Ground-state energy of soft matter in 3 dimensions with the flat-topped repulsion exp(−(r/0.8)³)

Identical classical particles lie in 3 dimensions at mean density 1, with the pair energy v(r) = exp(−(r/0.8)³). They may coincide. Bound e₀, the infimum of the energy per particle e over all periodic configurations, with any cell and any number of particles in it.

Bounds are rounded outwards (lower ones down, upper ones up). Unless stated otherwise, gaps come from the printed bounds.

Poisson summation gives, for any smooth and rapidly falling radial h,
e = [ĥ(0) − h(0)]/2 + ½ Σ n (v − h)(r) + ½ Σ m ĥ(k),
where n is the mean number of partners at distance r, m ≥ 0 is the Bragg intensity at |k| > 0 (1 for each reciprocal vector of a lattice), and transforms use exp(−2πik·x). The first term is Cohn and Kumar's bound if h ≤ v and ĥ ≥ 0. Numerically v̂(0) = 2.145, and v̂ dips to −0.034 at k = 1.07, so h = v isn't allowed. The bcc crystal has its first Bragg shell at 1.122, and putting that at the dip would take (1.122/1.07)³ = 1.2 particles per site.

The best trial crystal from a wider scan, and four of its rivals, with each pair on a site costing v(0) = 1. Both v and e use the unrounded r, and e covers all shells, with the tail bounded.
crystal | per site | first three r (n) on other sites | v(r) | e, at most
bcc | 1 | 1.091 (8), 1.26 (6), 1.782 (12) | 0.0791, 0.0201, 1.59×10⁻⁵ | 0.3768
fcc | 1 | 1.122 (12), 1.587 (6), 1.944 (24) | 0.0632, 0.000405, 5.85×10⁻⁷ | 0.3802
ideal hcp | 1 | 1.122 (12), 1.587 (6), 1.833 (2) | 0.0632, 0.000405, 5.97×10⁻⁶ | 0.3802
fcc | 2 | 1.414 (24), 2 (12), 2.449 (48) | 0.00399, 1.64×10⁻⁷, <10⁻¹² | 0.548
ideal hcp | 2 | 1.414 (24), 2 (12), 2.309 (4) | 0.00399, 1.64×10⁻⁷, 3.6×10⁻¹¹ | 0.548

A certificate of degree 3. With x = 0.8πr² and y = πk²/0.8, the transform takes x, x², x³ times e⁻ˣ to 1.5 − y, 3.75 − 5y + y², 13.125 − 26.25y + 10.5y² − y³ times 0.8^(−3/2) e⁻ʸ. So
h = (0.999 + 0.198x + 0.0723x² − 0.0294x³) e⁻ˣ has
ĥ = 0.8^(−3/2) (1.18125 + 0.21225y − 0.2364y² + 0.0294y³) e⁻ʸ.
Interval arithmetic proves h ≤ v and ĥ ≥ 0. It's nearly tight at r = 0 (v = 1.000, h = 0.9990), r = 1.22 (v = 0.02882, h = 0.02878) and k = 1.11 (ĥ = 4.6×10⁻⁵). With ĥ(0) = 1.6508 it gives e₀ ≥ 0.325.

Higher degrees, verified in the same way, with the best of five widths. Gaps are relative to the upper bound. The shells (uncertified) are the first with a weight over 0.001 in the relaxed optimum, the cheapest n, m ≥ 0 that obey Poisson's formula to that degree. No configuration need have them.
degree | x/πr² | r (n) | k (m) | lower bound | gap | seconds (for that width)
3 | 0.8 | 0 (0.16), 1.221 (17.3) | 1.109 (15.2) | 0.3267 | 13% | 0.04
7 | 0.8 | 0 (0.21), 1.217 (16.3), 2.049 (41.8) | 1.075 (13.6), 1.817 (36.7) | 0.3433 | 8.9% | 0.07
15 | 0.8 | 0 (0.21), 1.217 (16.2), 1.997 (30.8) | 1.072 (13.4), 1.759 (25.5) | 0.3450 | 8.4% | 0.09
27 | 1 | 0 (0.21), 1.217 (16.2), 1.994 (30.1) | 1.072 (13.4), 1.756 (24.9) | 0.3451 | 8.4% | 0.1
41 | 1.5 | 0 (0.21), 1.217 (16.2), 1.993 (30.1) | 1.072 (13.4), 1.756 (24.9) | 0.3451 | 8.4% | 0.3
So 0.3451 ≤ e₀ ≤ 0.3768.

The gap, from unrounded values, shell by shell in the best trial state:
shell | n or m | share of gap
r = 1.091 | 8 | 67.7%
r = 1.26 | 6 | 3.1%
r = 1.782 | 12 | 10.3%
k = 1.122 | 12 | 12.3%
k = 1.587 | 6 | 4.4%
k = 1.944 | 24 | 0.8%
Farther shells supply 1.4%.

The last h also proves e₀ ≥ 0.8451ρ − 0.5 at every density ρ.

The relaxed optimum ignores that particles are indivisible. Its shells, unrounded, give the count X in a random ball of volume 1.3 the variance 0.196, but an integer with that mean has at least 0.21. Averaging (X − 1)(X − 2) ≥ 0 gives Yamada's condition Σ n γ(r) ≥ 0.6, where γ is the overlap of two such windows, which ends at r = 1.354. So h + λγ ≤ v adds 0.3λ to the bound. With λ ≈ 0.39 and a new h of degree 41, 0.3475 ≤ e₀ ≤ 0.3768, which closes 7.6% of the gap. The first shells move to r (n) = 0 (0.24), 1.22 (15.7), 1.421 (1.33), 2.027 (32.6).